Raising a lower bound a few Pauli strings at a time: one C=N bond of the molecule C=NOCC with its C1–N bond stretched to 2.55 Å, in a state of higher spin

The molecule C₃H₇NO (SMILES C=NOCC, with its heavy atoms numbered from the left), with its C1–N bond stretched from 1.26 to 2.55 Å. We keep 4 electrons in 4 atom-centred combinations of RHF/6-31G* orbitals, and freeze the other 36. They are 1 = sp(C1→N), 2 = p(N→C1), 3 = p(C1), 4 = p(N).

Here we take a higher spin than the mean field has, and keep the same orbitals and geometry.

With 3 up and 1 down electron there are 16 determinants, which fit in 4 qubits. Qubits 1 and 2 say which orbital has no up electron, as 00, 10, 01 or 11 for orbitals 1 to 4, and qubits 3 and 4 say which holds the down electron. In Pauli strings, with rounded coefficients in millihartree and without its constant or any very small terms, H is defined as this sum:
−72 X1 − 47 Z1 + 12 Z2 − 72 X3 + 46 Z3 − 12 Z4 − 31 X1Z2 + 4 Z1Z2 + 3 X1X3 + 3 X1Z3 − 3 Z1X3 − 174 Z1Z3 − 2 Z1Z4 − 2 Z2Z3 − 20 X2X4 − 20 Z2Z4 − 30 X3Z4 − 16 Z1X2Z3X4 − 16 Z1Z2Z3Z4

E₀ is the lowest eigenvalue of this H. Its energy is linear in the moments, the expectation values of Pauli strings. As H is real, we can take the state to be real, so that strings with an odd number of Y's have moment zero. Minimizing ⟨H⟩ over all values of the moments that meet a chosen set of necessary conditions is a semidefinite program, and gives a lower bound (the moment or sum-of-squares hierarchy, or bootstrap).

The conditions that we impose are:
- Box bounds: every moment is within ±1.
- The square O†O has ⟨O†O⟩ ≥ 0 for every real combination O of the operators in a chosen basis, so that their moment matrix ⟨A†B⟩ is positive semidefinite. The basis can hold 1 and any string on one or two qubits, times i if it has an odd number of Y's. Products follow from X² = Y² = Z² = 1, XY = iZ, YZ = iX and ZX = iY. A moment enters the program when it first appears in H or in a condition, so a larger basis can bring new unknowns. So we test a candidate on the known part of its matrix, leaving out the operators whose products with it are new moments.

This H is small enough to diagonalize, so we do that first. To make a trial state, we take the main kets of the exact lowest state, and optimize and round their amplitudes. This trial state, which we don't normalize, gives an upper bound. Its kets give the qubits in order, with Z = 1 on 0 and Z = −1 on 1.
ψ = 20|0000⟩ + 20|1010⟩ + 11|0010⟩ + 8|0101⟩ + 7|1000⟩ + 7|1111⟩ + 2|0111⟩
Its energy is U ≈ −311.657. By the gap we mean U minus the lower bound, and by a gain or loss a rise or fall of the lower bound. We also use E₀ to judge our progress and decide when to stop.

We start with these operators in the basis:
Basis: 1
The bound is then −585.0.

At each step we look for single operators or small groups that would rule out the current minimizer, and shortlist them, mainly by cheap estimates that use ψ. We try each candidate by solving again, and keep the one that raises the bound most per operator. Those that we show or work through are picked afterwards: the winner, and a sample that favours large gains and violations. Choices are made before rounding, and ties or very near ties are broken arbitrarily. Gains, losses and computed bounds follow from the rounded gaps, so a very small gain or loss shows as zero. Moments, matrix entries, weights and other diagnostics are each rounded from unrounded values, so they can disagree in the last digits, or show as zero when small. Numbers are computed in floating point unless they are called proved. Proved bounds are rounded outwards, and the windows between them come from the printed numbers. By the minimizer we mean the optimal moments, taken near their analytic centre if they aren't unique.

The dual solution is a certificate: it writes ⟨H⟩ as the bound plus nonnegative terms, such as weighted squares. A term's slack is its value in ψ, so the slacks add up to the gap and show where the bound, or ψ, falls short. In a tight certificate, an operator's square can therefore have a large weight only if the operator nearly annihilates ψ. A certificate's split into squares isn't unique, so squares that we quote in different places can come from different splits.

Step 1. The gap is 273.3. We try 22 candidates, and show 11.
(a) The minimizer has ⟨Z3⟩ = −1 (−0.06 in ψ), ⟨Z1⟩ = 1 (0.08 in ψ) and ⟨Z1Z3⟩ = 1 (0.68 in ψ). For O = Z1 − Z3 − 1,
⟨O†O⟩ = 3 − 2⟨Z1Z3⟩ − 2⟨Z1⟩ + 2⟨Z3⟩ = 3.00 − 2.00 − 2.00 − 2.00 = −3.00, against 1.4 in ψ.
Adding Z1 and Z3 would constrain ⟨Z1Z3⟩, ⟨Z3⟩ and ⟨Z1⟩, whose box-bound terms have slack 56 + 43 + 43 = 142. They gain 86.7, though neither helps alone.
(b) For O = Z1 + Z1Z3 − 1,
⟨O†O⟩ = 3 + 2⟨Z3⟩ − 2⟨Z1⟩ − 2⟨Z1Z3⟩ = 3.00 − 2.00 − 2.00 − 2.00 = −3.00, against 1.4 in ψ.
Adding Z1 and Z1Z3 would constrain ⟨Z1Z3⟩, ⟨Z3⟩ and ⟨Z1⟩, whose box-bound terms have slack 56 + 43 + 43 = 142. They gain 86.7, though neither helps alone.
Gains from other candidates: X1 and Z2 → 24.0; X1, X1X3 and Y1Y3 → 61.7; iY1, Z1Z2 and Z1Z3 → 8.9; Z2, X1Z2 and iY1Z2 → 60.7; Z3, iX1Y3 and Z1Z3 → 89.3; Z3 and Z1Z3 → 86.7; X1Z2, X1Z3 and Z2Z3 → 4.0; Z1Z2, X1Z3 and Z2Z3 → 33.9; Z1Z2, Z1Z3 and Z2Z3 → 4.0.
We keep Z1 and Z3.

In tables, O combines the new operators, and perhaps some already in the basis, so that its square has a negative average at the minimizer.

Step 2. The gap is 186.6. We try 27 candidates, and show 7.
The off-diagonal moments that lower the minimizer's energy most, relative to ψ, are ⟨X1⟩ = 1 (0.69 in ψ; coefficient −72 in ⟨H⟩, counting every term with this moment), ⟨X3⟩ = 1 (0.69 in ψ; coefficient −72 in ⟨H⟩) and ⟨X1Z2⟩ = 1 (0.64 in ψ; coefficient −31 in ⟨H⟩).
The minimizer has ⟨Z2Z3⟩ = 1 (−0.08 in ψ), ⟨Z1Z2⟩ = −1 (0.05 in ψ), ⟨X1Z3⟩ = −1 (−0.17 in ψ; coefficient 3 in ⟨H⟩), ⟨X1Z2⟩ = 1 and ⟨Z1Z3⟩ = 0.96. For O = Z2 − Z3 − 0.8 X1 + 0.8 Z1,
⟨O†O⟩ = 3.28 − 2⟨Z2Z3⟩ − 1.6⟨X1Z2⟩ + 1.6⟨Z1Z2⟩ + 1.6⟨X1Z3⟩ − 1.6⟨Z1Z3⟩ = 3.28 − 2.00 − 1.60 − 1.60 − 1.60 − 1.54 = −5.06, against 1.1 in ψ.
Adding X1 and Z2 would constrain ⟨X1⟩, ⟨Z2⟩, ⟨X1Z2⟩, ⟨Z1Z2⟩ and 2 more, whose box-bound terms have slack 22 + 21 + 11 + 4 + 5 = 63. They gain 32.8, and separately they gain 2.4 and 4.8.
Other candidates:
add | O | ⟨O†O⟩ | in ψ | gain
iY1 | Z1 − 0.7 iY1 − 0.7 Z3 | −0.77 | 0.065 | 57.4
iY1, iY1Z2 | iY1 − Z1 + iY1Z2 | −3.0 | 1.9 | 97.2
Z2 | Z1 + Z2 − Z3 | −2.9 | 1.9 | 4.8
Z1Z2, Z1Z4, Z2Z4 | Z1Z2 − Z1Z4 − Z2Z4 + 1 | −8.0 | 0 | 24.0
Z1X3 | Z1 − 0.7 Z3 − 0.7 Z1X3 | −0.77 | 0.060 | 40.5
Z2Z3 | Z2Z3 + 0.7 Z3 − 0.7 | −0.77 | 3.2 | 1.6
We keep iY1. The new certificate has iY1 in the square of Z1 − 0.98 Z3 − 0.4 iY1 − 0.26, with weight 89, and its cross terms with iY1 supply all of the coefficient −72 of ⟨X1⟩ in ⟨H⟩.

Step 3. The gap is 129.2. We try 26 candidates, and show 10.
(a) The minimizer has ⟨Z2⟩ = −1 (0.78 in ψ), ⟨X1⟩ = 0.40 and ⟨X1Z2⟩ = 1. For O = iY1Z2 + 0.8 iY1 − 0.8 Z1,
⟨O†O⟩ = 2.28 + 1.6⟨Z2⟩ − 1.6⟨X1Z2⟩ − 1.28⟨X1⟩ = 2.28 − 1.60 − 1.60 − 0.51 = −1.43, against 1.6 in ψ.
Adding iY1Z2 would constrain ⟨Z2⟩ and ⟨X1Z2⟩, whose box-bound terms have slack 21 + 11 = 32. It gains 39.8.
(b) The minimizer has ⟨Z2Z3⟩ = 1 (−0.08 in ψ), ⟨Z1Z2⟩ = −1 (0.05 in ψ) and ⟨Z1Z3⟩ = 0.88. For O = Z1 + Z2 − Z3,
⟨O†O⟩ = 3 + 2⟨Z1Z2⟩ − 2⟨Z1Z3⟩ − 2⟨Z2Z3⟩ = 3.00 − 2.00 − 1.76 − 2.00 = −2.76, against 1.9 in ψ.
Adding Z2 would constrain ⟨Z2⟩, ⟨Z1Z2⟩ and ⟨Z2Z3⟩, whose box-bound terms have slack 21 + 4 + 2 = 27. It gains 5.4.
Gains from other candidates: iY3 → 34.9; Z1Z2 → 17.8; X1X3 → 5.0; X1Z3 → 2.5; Z1X3 → 35.0; Z1Z4 → 1.9; Z2Z3 → 1.0; iY3Z4 → 16.9.
We keep iY1Z2.

Step 4. The gap is 89.4. We try 25 candidates, and show 9.
Terms with most slack, taking at most one from each block: 72(1 − ⟨X3⟩) has 22; the square of Z1 − 0.98 Z3 − 0.4 iY1 − 0.26 + … with weight 89 has 13; 30(1 − ⟨X3Z4⟩) has 11.
Off the diagonal, the energy is lowered most by ⟨X3⟩ = 1 (0.69 in ψ; coefficient −72 in ⟨H⟩), ⟨X3Z4⟩ = 1 (0.63 in ψ; coefficient −30 in ⟨H⟩), ⟨X2X4⟩ = 1 (0.59 in ψ; coefficient −20 in ⟨H⟩) and ⟨Z1X2Z3X4⟩ = 1 (0.51 in ψ; coefficient −16 in ⟨H⟩).
The minimizer has ⟨Z2Z3⟩ = 1 (−0.08 in ψ), ⟨Z1Z2⟩ = −1 (0.05 in ψ) and ⟨Z1Z3⟩ = 0.79. For O = Z2 + 0.9 Z1 − 0.9 Z3,
⟨O†O⟩ = 2.62 + 1.8⟨Z1Z2⟩ − 1.8⟨Z2Z3⟩ − 1.62⟨Z1Z3⟩ = 2.62 − 1.80 − 1.80 − 1.28 = −2.26, against 1.7 in ψ.
Adding Z2 would constrain ⟨Z1Z2⟩ and ⟨Z2Z3⟩, whose box-bound terms have slack 4 + 2 = 6. It gains 4.8.
Other candidates:
add | O | ⟨O†O⟩ | in ψ | gain
X1, X3 | X3 + 0.9 X1 − 0.9 | −1.9 | 2.0 | 10.1
X1, X3, X1X3 | X1 + X3 − X1X3 − 1 | −6.3 | 2.4 | 12.0
iY3 | Z3 − 0.8 iY3 − 0.6 Z1 | −0.55 | 0.077 | 29.2
iX1Y3, X1Z3 | iX1Y3 + 0.9 Z3 − 0.9 X1Z3 | −1.9 | 2.0 | 33.5
Z1X3 | Z1X3 + 0.9 iY1 − 0.9 Z1 | −1.9 | 2.0 | 28.6
Z2Z3 | Z2Z3 − 0.9 Z3 − 0.9 | −2.1 | 1.3 | 0.7
X3Z4 | X3Z4 − 0.7 Z3 − 1.2 | −0.65 | 1.3 | 1.1
iY3Z4 | Z3 − 0.8 iY3Z4 − 0.6 Z1 | −0.55 | 0.17 | 14.2
We keep iY3. To see why iY3 and Z3 go together, note that iY3|0010⟩ = Z3|0000⟩. These kets have amplitudes 11 and 20 in ψ, so they cancel in iY3 − 0.55 Z3. Its square averages to 0.54 in ψ, against 1.0 for iY3 alone. The new certificate has iY3 in the square of Z3 − 0.7 iY3 − 0.69 Z1 + 0.24, with weight 51, and its cross terms with iY3 supply all of the coefficient −72 of ⟨X3⟩ in ⟨H⟩.

Step 5. The gap is 60.2. We try 28 candidates, and show 8.
Terms with most slack: 30(1 − ⟨X3Z4⟩) has 11; 20(1 − ⟨X2X4⟩) has 8.
Off the diagonal, the energy is lowered most by ⟨X3Z4⟩ = 1 (0.63 in ψ; coefficient −30 in ⟨H⟩), ⟨X2X4⟩ = 1 (0.59 in ψ; coefficient −20 in ⟨H⟩) and ⟨Z1X2Z3X4⟩ = 1 (0.51 in ψ; coefficient −16 in ⟨H⟩).
add | O | ⟨O†O⟩ | in ψ | gain
X1, X3, iY1Z3 | X1 − 0.9 iY1Z2 + 0.9 iY1Z3 + 0.7 X3 | −3.8 | 2.6 | 20.1
X1, iY1Z3 | iY1Z2 − iY1Z3 − 0.8 Z1 − 0.7 X1 | −4.0 | 1.1 | 10.8
Z2 | Z2 + 0.9 Z1 − 0.9 Z3 | −2.1 | 1.7 | 6.6
Z1Z2 | Z1Z2 − 0.7 Z1 + 0.7 | −0.89 | 0.87 | 3.4
X1X3 | X1X3 + 0.7 iY1 + 0.7 | −0.82 | 3.1 | 7.8
X1Z3 | iY3 + X1Z3 − 0.9 Z3 | −1.7 | 2.3 | 8.2
Z1X3 | iY1 + Z1X3 − 0.7 Z1 + 0.7 iY3 | −2.9 | 1.1 | 8.6
Z2Z3 | Z2Z3 − 0.8 Z3 − 0.8 | −1.2 | 1.1 | 1.7
We keep Z1X3. The new certificate has Z1X3 in the square of iY3 − 0.97 Z3 + 0.35 Z1 + 0.25 Z1X3 + 0.21 iY1 + …, with weight 28, and its cross terms with Z1X3 supply all of the coefficient 3 of ⟨X1X3⟩ in ⟨H⟩.

Step 6. The gap is 51.6. We try 28 candidates, and show 8.
(a) The minimizer has ⟨Z1Z4⟩ = 1 (0.05 in ψ), ⟨Z1⟩ = 0.14 and ⟨Z4⟩ = 1. For O = Z1Z4 − 0.7 Z1 − 0.7,
⟨O†O⟩ = 1.98 − 1.4⟨Z4⟩ − 1.4⟨Z1Z4⟩ + 0.98⟨Z1⟩ = 1.98 − 1.40 − 1.40 + 0.14 = −0.68, against 0.90 in ψ.
Adding Z1Z4 would bring in the new moments ⟨X1Z4⟩, ⟨X1Z2Z4⟩ and ⟨Z1Z3Z4⟩, and constrain ⟨X3Z4⟩, ⟨Z4⟩ and ⟨Z1Z4⟩, whose box-bound terms have slack 11 + 3 + 2 = 16. It gains 8.8.
(b) The minimizer has ⟨Z2Z3⟩ = 1 (−0.08 in ψ), ⟨Z1Z2⟩ = −1 (0.05 in ψ) and ⟨Z1Z3⟩ = 0.67. For O = Z2 + 0.9 Z1 − 0.9 Z3,
⟨O†O⟩ = 2.62 + 1.8⟨Z1Z2⟩ − 1.8⟨Z2Z3⟩ − 1.62⟨Z1Z3⟩ = 2.62 − 1.80 − 1.80 − 1.09 = −2.07, against 1.7 in ψ.
Adding Z2 would bring in the new moment ⟨Z1Z2X3⟩, and constrain ⟨Z1Z2⟩ and ⟨Z2Z3⟩, whose box-bound terms have slack 4 + 2 = 6. It gains 6.7.
Gains from other candidates: Z4 → 1.6; Z1Z3 → 2.6; Z1Z3, Z2Z3 and X3Z4 → 20.0; Z2Z3 → 1.7; iY3Z4 → 7.9; Z3Z4 → 7.8.
We keep Z1Z4. Note that Z1Z4|0010⟩ = Z1X3|0000⟩. These kets have amplitudes 11 and 20 in ψ, so they cancel in Z1Z4 − 0.55 Z1X3. Its square averages to 0.61 in ψ, against 1.0 for Z1Z4 alone. The new certificate has Z1Z4 in the square of Z1Z4 − 0.83 Z1X3 − 0.51 iY3 − 0.33 Z1 + …, with weight 18, and its cross terms with Z1Z4 supply all of the coefficient −30 of ⟨X3Z4⟩ in ⟨H⟩.

Step 7. The gap is 42.8. We try 30 candidates, and show 9.
Terms with most slack: 20(1 − ⟨X2X4⟩) has 8; the square of Z3 − 0.81 Z1Z4 + 0.46 Z1X3 − 0.41 iY3 + … with weight 18 has 8; 16(1 − ⟨Z1X2Z3X4⟩) has 8.
(a) The minimizer has ⟨Z2Z3⟩ = 1 (−0.08 in ψ), ⟨Z2⟩ = 1.00 and ⟨Z3⟩ = −0.07. For O = Z2Z3 − 0.7 Z3 − 0.7,
⟨O†O⟩ = 1.98 − 1.4⟨Z2⟩ − 1.4⟨Z2Z3⟩ + 0.98⟨Z3⟩ = 1.98 − 1.40 − 1.40 − 0.07 = −0.89, against 0.93 in ψ.
Adding Z2Z3 would bring in the new moments ⟨Z2X3⟩ and ⟨Z1Z2Z3⟩, and constrain ⟨Z1Z2Z3Z4⟩ and ⟨Z2Z3⟩, whose box-bound terms have slack 5.1 + 2.2 = 7.3. It gains 7.6.
(b) The minimizer has ⟨Z1Z2⟩ = −1 (0.05 in ψ) and ⟨Z1⟩ = 0.22. For O = iY1Z2 − 0.8 X1 − 0.8 iY1,
⟨O†O⟩ = 2.28 + 1.6⟨Z1Z2⟩ − 1.6⟨Z2⟩ − 1.28⟨Z1⟩ = 2.28 − 1.60 − 1.60 − 0.28 = −1.20, against 1.0 in ψ.
Adding X1 would constrain ⟨Z1Z2⟩ and ⟨X1Z3⟩, whose box-bound terms have slack 4.2 + 2.5 = 6.7. It gains 6.4.
Gains from other candidates: Z2 → 7.0; Z4 → 0.1; X1Z2, X1Z3 and Z2Z3 → 15.4; X1Z2 and Z2Z3 → 14.5; Y1Y3 → 5.6; iY1Z3 → 4.7; Z2Z4 → 4.8.
We keep Z2Z3.

Step 8. The gap is 35.2. We try 28 candidates, and show 9.
(a) The minimizer has ⟨Z1Z2⟩ = −1 (0.05 in ψ), ⟨Z1⟩ = 0.23 and ⟨Z2⟩ = 0.93. For O = iY1 − 0.8 X1Z2 − 0.7 iY1Z2,
⟨O†O⟩ = 2.13 + 1.6⟨Z1Z2⟩ − 1.4⟨Z2⟩ − 1.12⟨Z1⟩ = 2.13 − 1.60 − 1.30 − 0.26 = −1.03, against 1.0 in ψ.
Adding X1Z2 would bring in the new moment ⟨X1Z2Z3⟩, and constrain ⟨Z1Z2⟩ and ⟨X1Z3⟩, whose box-bound terms have slack 4.2 + 2.5 = 6.7. It gains 6.9.
(b) The minimizer has ⟨X1Z3⟩ = −1 (−0.17 in ψ; coefficient 3 in ⟨H⟩), ⟨X1⟩ = 0.71, ⟨Z3⟩ = −0.04 and ⟨Z1Z2Z3⟩ = 0.67. For O = Z1Z3 + 0.9 iY1 + 0.9 Z2Z3 − 0.7 Z1,
⟨O†O⟩ = 3.11 + 1.8⟨X1Z3⟩ + 1.8⟨Z1Z2⟩ − 1.4⟨Z3⟩ − 1.26⟨X1⟩ − 1.26⟨Z1Z2Z3⟩ = 3.11 − 1.80 − 1.80 + 0.06 − 0.89 − 0.84 = −2.16, against 1.5 in ψ.
Adding Z1Z3 would bring in the new moments ⟨Z3Z4⟩ and ⟨X1Z2Z3⟩, and constrain ⟨Z1Z2⟩ and ⟨X1Z3⟩, whose box-bound terms have slack 4.2 + 2.5 = 6.7. It gains 7.2.
Gains from other candidates: X1 → 6.0; Z2 → 5.4; Z4 and iX2Y4 → 12.7; Z1Z2 and Z2Z4 → 5.2; iY1X3 → 0.3; iY1Z3 → 3.0; X2X4 and iX2Y4 → 12.6.
We keep Z1Z3.

Step 9. The gap is 27.96. We try 27 candidates, and show 11.
Terms with most slack: 20(1 − ⟨X2X4⟩) has 8; 16(1 − ⟨Z1X2Z3X4⟩) has 8; the square of Z1 − 0.39 Z1Z4 − 0.35 iY1 − 0.33 Z3 + … with weight 55 has 6.
(a) The minimizer has ⟨X2X4⟩ = 1 (0.59 in ψ; coefficient −20 in ⟨H⟩) and ⟨Z4⟩ = 0.98 (0.78 in ψ). For O = X2X4 + 0.7 iX2Y4 − 0.7,
⟨O†O⟩ = 1.98 − 1.4⟨Z4⟩ − 1.4⟨X2X4⟩ = 1.98 − 1.37 − 1.40 = −0.79, against 0.052 in ψ.
Adding X2X4 and iX2Y4 would bring in 7 new moments, and constrain ⟨X2X4⟩ and ⟨Z1X2Z3X4⟩, whose box-bound terms have slack 8.2 + 7.8 = 16.0. They gain 20.13, and separately they gain 5.84 and 0.00.
(b) The minimizer has ⟨Z2Z3⟩ = 0.25 (−0.08 in ψ), ⟨X1Z3⟩ = −0.44 (−0.17 in ψ; coefficient 3 in ⟨H⟩), ⟨X1Z2Z3⟩ = −0.33 (−0.12 in ψ; coefficient 0 in ⟨H⟩), ⟨X1⟩ = 0.72, ⟨Z3⟩ = 0.02 and ⟨X1Z2⟩ = 0.70. For O = iY1Z3 + 0.9 Z1 − 0.9 iY1Z2 − 0.8 Z1Z3,
⟨O†O⟩ = 3.26 + 1.8⟨X1Z3⟩ − 1.8⟨Z2Z3⟩ − 1.6⟨X1⟩ − 1.62⟨X1Z2⟩ − 1.44⟨Z3⟩ + 1.44⟨X1Z2Z3⟩ = 3.26 (diagonal) − 4.03 (cross terms) = −0.77, against 0.86 in ψ.
Adding iY1Z3 would bring in the new moment ⟨X1Z3Z4⟩. It gains 2.90.
Gains from other candidates: X1 → 2.93; Z4 → 0.53; Z1Z2 → 0.73; Y1Y3 → 2.97; iZ1Y3 → 2.15; X1Z4 → 1.75; iZ2Y3 → 0.59; X2X4 → 5.84; Z2Z4 → 0.59.
We keep X2X4 and iX2Y4. Note that X2X4|0000⟩ = −iX2Y4|0000⟩. So this ket of ψ is annihilated by X2X4 + iX2Y4. Its square averages to 0.43 in ψ, against 1.0 for X2X4 alone. The new certificate has X2X4 in the square of X2X4 + 0.62 iX2Y4 − 0.38 Z1Z3 − 0.48 + …, with weight 21, and its cross terms with X2X4 supply all of the coefficient −20 of ⟨X2X4⟩ in ⟨H⟩.

If a square averages to −v at the minimizer, forcing it up to zero should raise the bound by about kv²/2, where k is its stiffness. A new operator often gains more than that, since it allows other squares too. One extra solve gives the stiffness of every square: 1/k = gᵀ(∇²Φ)⁻¹g, where g is the gradient of that average with respect to the independent moments, and Φ = −μ Σ log det is the interior-point solver's barrier, summed over the blocks and scalar inequalities, at the central path's point with μ = gap/200. These estimates can be a poor guide, so we leave them out at steps where box bounds account for much of the gap, and out of a step's table, or its set of worked examples, if that has an estimate far above the gap.

Step 10. The gap is 7.83. We try 28 candidates, and show 10.
Off the diagonal, the energy is lowered most by ⟨X2X4⟩ = 0.73 (0.59 in ψ; coefficient −20 in ⟨H⟩), ⟨Z1X2Z3X4⟩ = 0.63 (0.51 in ψ; coefficient −16 in ⟨H⟩) and ⟨X1Z3⟩ = −0.52 (−0.17 in ψ; coefficient 3 in ⟨H⟩).
add | lowest eigenvector of the enlarged matrix | eigenvalue −v | eigenvector's square in ψ | k | kv²/2 | gain
X1 | 0.5 X1 + 0.4 Z3 + 0.4 iY1 − 0.4 + … | −0.24 | 0.065 | 120 | 3.5 | 2.85
X3 | 0.5 Z1Z3 + 0.5 iY1 + 0.4 X3 − 0.5 + … | −0.14 | 0.061 | 280 | 2.7 | 2.56
X3, iX1Y3 | 0.6 iX1Y3 − 0.5 X3 − 0.4 Z2Z3 + 0.4 + … | −0.28 | 0.083 | 76 | 3.0 | 2.84
X1Z2 | 0.6 Z2Z3 + 0.5 X1Z2 − 0.3 Z1Z4 − 0.4 + … | −0.26 | 0.045 | 69 | 2.3 | 1.70
Z1Z2 | 0.6 Z1Z2 − 0.5 iY1 − 0.4 Z1Z3 − 0.4 Z1Z4 + … | −0.22 | 0.11 | 20 | 0.48 | 2.08
iX1Y3 | 0.5 iX1Y3 − 0.5 Z1 + 0.4 iY1 − 0.3 iY3 + … | −0.040 | 0.074 | 410 | 0.33 | 0.89
iY1Z3 | 0.5 Z1 − 0.5 Z1Z3 + 0.5 iY1Z3 − 0.4 iY1 + … | −0.34 | 0.042 | 87 | 5.0 | 2.96
iZ1Y3 | 0.7 Z1Z3 + 0.5 iY1 − 0.4 iZ1Y3 − 0.2 + … | −0.19 | 0.033 | 180 | 3.2 | 2.84
iY1Z4 | 0.6 iY1Z4 + 0.4 Z1 − 0.4 iY1Z2 − 0.3 Z1Z4 + … | −0.15 | 0.017 | 170 | 1.9 | 2.68
X3Z4 | 0.5 Z1Z3 + 0.4 iY1 + 0.4 X3Z4 − 0.5 + … | −0.11 | 0.045 | 260 | 1.6 | 1.03
We keep iY1Z3. Note that iY1Z3|0010⟩ = Z1Z3|1010⟩. These kets have amplitudes 11 and 20 in ψ, so they cancel in iY1Z3 − 0.55 Z1Z3. Its square averages to 0.55 in ψ, against 1.0 for iY1Z3 alone. The new certificate has iY1Z3 in the square of Z1Z3 − 0.76 Z1X3 + 0.63 iY1 − 0.62 iY1Z3 + …, with weight 7.6.

Step 11. The gap is 4.87. We try 27 candidates, and show 7.
Terms with most slack: the square of Z1X3 − 0.95 Z1 − 0.62 Z1Z4 + 0.48 Z3 + … with weight 20 has 2.7.
(a) The minimizer has ⟨Z2Z3⟩ = −0.22 (−0.08 in ψ), ⟨Z3Z4⟩ = 0.06 (−0.08 in ψ) and ⟨Z2Z4⟩ = 1. For O = Z2Z4 − 0.3 Z2Z3 − 1,
⟨O†O⟩ = 2.09 − 0.6⟨Z3Z4⟩ − 2⟨Z2Z4⟩ + 0.6⟨Z2Z3⟩ = 2.090 − 0.036 − 2.000 − 0.132 = −0.078, against 0.090 in ψ.
Adding Z2Z4 would bring in 4 new moments, and give the enlarged matrix the lowest eigenvalue −0.17, whose eigenvector's square has stiffness 64, which suggests a gain of 0.92. It gains 1.68.
(b) The minimizer has ⟨X1Z3Z4⟩ = 0.14 (−0.12 in ψ; coefficient 0 in ⟨H⟩), ⟨X1Z2Z3⟩ = −0.23 (−0.12 in ψ; coefficient 0 in ⟨H⟩) and ⟨Z1Z3⟩ = 0.67. For O = iY1Z2 − iY1Z4 + 0.5 Z1Z3 − 0.3,
⟨O†O⟩ = 2.34 − 2⟨Z2Z4⟩ + ⟨X1Z2Z3⟩ − ⟨X1Z3Z4⟩ − 0.3⟨Z1Z3⟩ = 2.34 − 2.00 − 0.23 − 0.14 − 0.20 = −0.23, against 0.14 in ψ.
Adding iY1Z4 would bring in the new moments ⟨X1X3Z4⟩ and ⟨Y1Y3Z4⟩, and give eigenvalue −0.17 and stiffness 72, so we expect 1.0. It gains 2.63.
Gains from other candidates: X1, Z1Z2 and Z3Z4 → 3.23; X1Z2 → 0.17; X1Z2 and X1Z4 → 1.27; iY1X3 → 0.16; iZ2Y3 → 1.65.
We keep iY1Z4. Note that iY1Z4|0000⟩ = iY1Z2|0000⟩. So this ket of ψ is annihilated by iY1Z4 − iY1Z2. Its square averages to 0 in ψ, against 1.0 for iY1Z4 alone. The new certificate has iY1Z4 in the square of iY1Z4 − 0.74 iY1Z2 − 0.58 Z1Z4 + 0.51 Z2Z3 + …, with weight 14, and its cross terms with iY1Z4 supply −16 of the coefficient −72 of ⟨X1⟩ in ⟨H⟩.

Step 12. The gap is 2.242. We try 26 candidates, and show 8.
Terms with most slack: the square of Z1 − 0.99 Z3 + 0.84 X2X4 − 0.96 + … with weight 11 has 1.1.
Off the diagonal, the energy is lowered most by ⟨X2X4⟩ = 0.68 (0.59 in ψ; coefficient −20 in ⟨H⟩), ⟨Z1X2Z3X4⟩ = 0.57 (0.51 in ψ; coefficient −16 in ⟨H⟩), ⟨X3Z4⟩ = 0.644 (0.633 in ψ; coefficient −30 in ⟨H⟩) and ⟨X1X3⟩ = 0.91 (0.98 in ψ; coefficient 3 in ⟨H⟩).
add | eigenvector | −v | in ψ | k | kv²/2 | gain
Z2 | 0.5 Z2 + 0.5 X2X4 − 0.4 Z1Z3 − 0.4 + … | −0.056 | 0.025 | 110 | 0.17 | 0.396
Z4, X1X3 | 0.6 Z4 − 0.5 X1X3 − 0.4 iX2Y4 + 0.2 iY3 + … | −0.17 | 0.011 | 100 | 1.4 | 1.354
Y1Y3 | 0.6 Z1X3 + 0.5 Y1Y3 + 0.3 iY3 − 0.3 Z1Z4 + … | −0.041 | 0.015 | 200 | 0.17 | 0.697
iZ1Y3 | 0.5 Z1Z3 − 0.4 iZ1Y3 − 0.4 iY1Z4 − 0.3 + … | −0.041 | 0.014 | 240 | 0.20 | 0.745
X1Z4 | 0.6 Z3 − 0.5 Z1 − 0.3 X1Z4 + 0.4 + … | −0.036 | 0.016 | 380 | 0.25 | 0.475
iZ2Y3 | 0.5 iZ2Y3 + 0.4 iY1 + 0.4 iY1Z2 − 0.4 Z1X3 + … | −0.085 | 0.0030 | 96 | 0.35 | 0.652
X3Z4 | 0.5 X3Z4 + 0.4 iY1Z3 + 0.4 iY3 − 0.4 + … | −0.094 | 0.055 | 91 | 0.40 | 0.395
iY3Z4 | 0.5 iY1Z4 + 0.4 iY3Z4 − 0.4 Z3 + 0.4 iY1 + … | −0.066 | 0.0065 | 170 | 0.37 | 0.856
We keep iY3Z4.

Step 13. The gap is 1.386. We try 22 candidates, and show 7.
Terms with most slack: the square of Z3 − 0.78 Z1 − 0.48 iY3 + 0.42 + … with weight 52 has 0.89.
Off the diagonal, the energy is lowered most by ⟨X2X4⟩ = 0.66 (0.59 in ψ; coefficient −20 in ⟨H⟩), ⟨Z1X2Z3X4⟩ = 0.57 (0.51 in ψ; coefficient −16 in ⟨H⟩) and ⟨X3⟩ = 0.697 (0.692 in ψ; coefficient −72 in ⟨H⟩).
add | eigenvector | −v | in ψ | k | kv²/2 | gain
Z4 | 0.5 Z4 − 0.5 Z1Z3 + 0.4 iY1Z3 − 0.4 iX2Y4 + … | −0.054 | 0.0055 | 380 | 0.55 | 0.500
iX1Y3 | 0.6 iX1Y3 − 0.5 Z2Z3 + 0.4 Z1Z4 − 0.3 Z1 + … | −0.037 | 0.0057 | 270 | 0.18 | 0.260
X1Z4 | 0.6 Z3 − 0.4 Z1 − 0.3 iY3 − 0.2 X1Z4 + … | −0.012 | 0.0074 | 690 | 0.050 | 0.095
Z2X3, X3Z4 | 0.5 X3Z4 − 0.5 Z2X3 + 0.5 iY3 − 0.3 Z3 + … | −0.030 | 0.0014 | 210 | 0.095 | 0.392
iZ2Y3 | 0.6 iZ2Y3 − 0.5 Z1X3 − 0.4 iY3 + 0.3 iY1Z2 + … | −0.044 | 0.0026 | 270 | 0.26 | 0.292
iY2X4 | 0.7 X2X4 + 0.6 iY2X4 − 0.2 Z1Z3 − 0.3 + … | −0.036 | 0.0051 | 120 | 0.078 | 0.099
Z3Z4 | 0.6 Z3Z4 + 0.4 Z3 − 0.3 iY3 − 0.3 Z2Z3 + … | −0.040 | 0.0039 | 310 | 0.25 | 0.338
We keep Z4.

With 15 operators added, the bound is −312.543 and the gap is 0.886. We stop here, because little is left to gain in this way.

Putting every allowed operator into the basis would leave a gap of 0.712.

To see which of the first 12 choices still matter, we take each out of the final basis in turn:
operators | gain when added | loss if removed now
Z1, Z3 | 86.7 | 145.3
iY1 | 57.4 | 18.59
iY1Z2 | 39.8 | 23.26
iY3 | 29.2 | 0.575
Z1X3 | 8.6 | 5.97
Z1Z4 | 8.8 | 6.97
Z2Z3 | 7.6 | 9.88
Z1Z3 | 7.2 | 16.25
X2X4, iX2Y4 | 20.13 | 23.68
iY1Z3 | 2.96 | 3.38
iY1Z4 | 2.63 | 2.86
iY3Z4 | 0.856 | 0.870

The sum-of-squares certificate for the conditions that we chose, rounded to rational numbers and verified in exact arithmetic, proves E₀ ≥ −312.544. These are some of its main squares:
weight | operator | slack
90 | Z1 − 0.8 Z3 − 0.35 Z1X3 − 0.26 iY1 + … | 0.40
18 | Z1X3 + 0.72 iY3 − 0.38 Z3 − 0.38 iY1 + … | 0.05
16 | X2X4 + 0.85 iX2Y4 − 0.51 Z1Z3 + 0.26 iY1Z3 + … | 0.15
11 | iY1Z4 − 0.72 iY1Z2 − 0.69 Z1Z4 + 0.61 Z2Z3 + … | 0.08
6.2 | Z4 − 0.82 Z1Z3 − 0.75 iX2Y4 + 0.67 iY1Z3 + … | 0.07
5.7 | Z1Z4 − 0.75 iY1Z2 − 0.68 iY3 − 0.65 iY1 + … | 0.12

With the trial state, we have proved −312.544 ≤ E₀ ≤ −311.656, a window of 0.888. Our earlier diagonalization gave E₀ ≈ −312.369, so the lower bound is off by 0.175 and the upper by 0.713.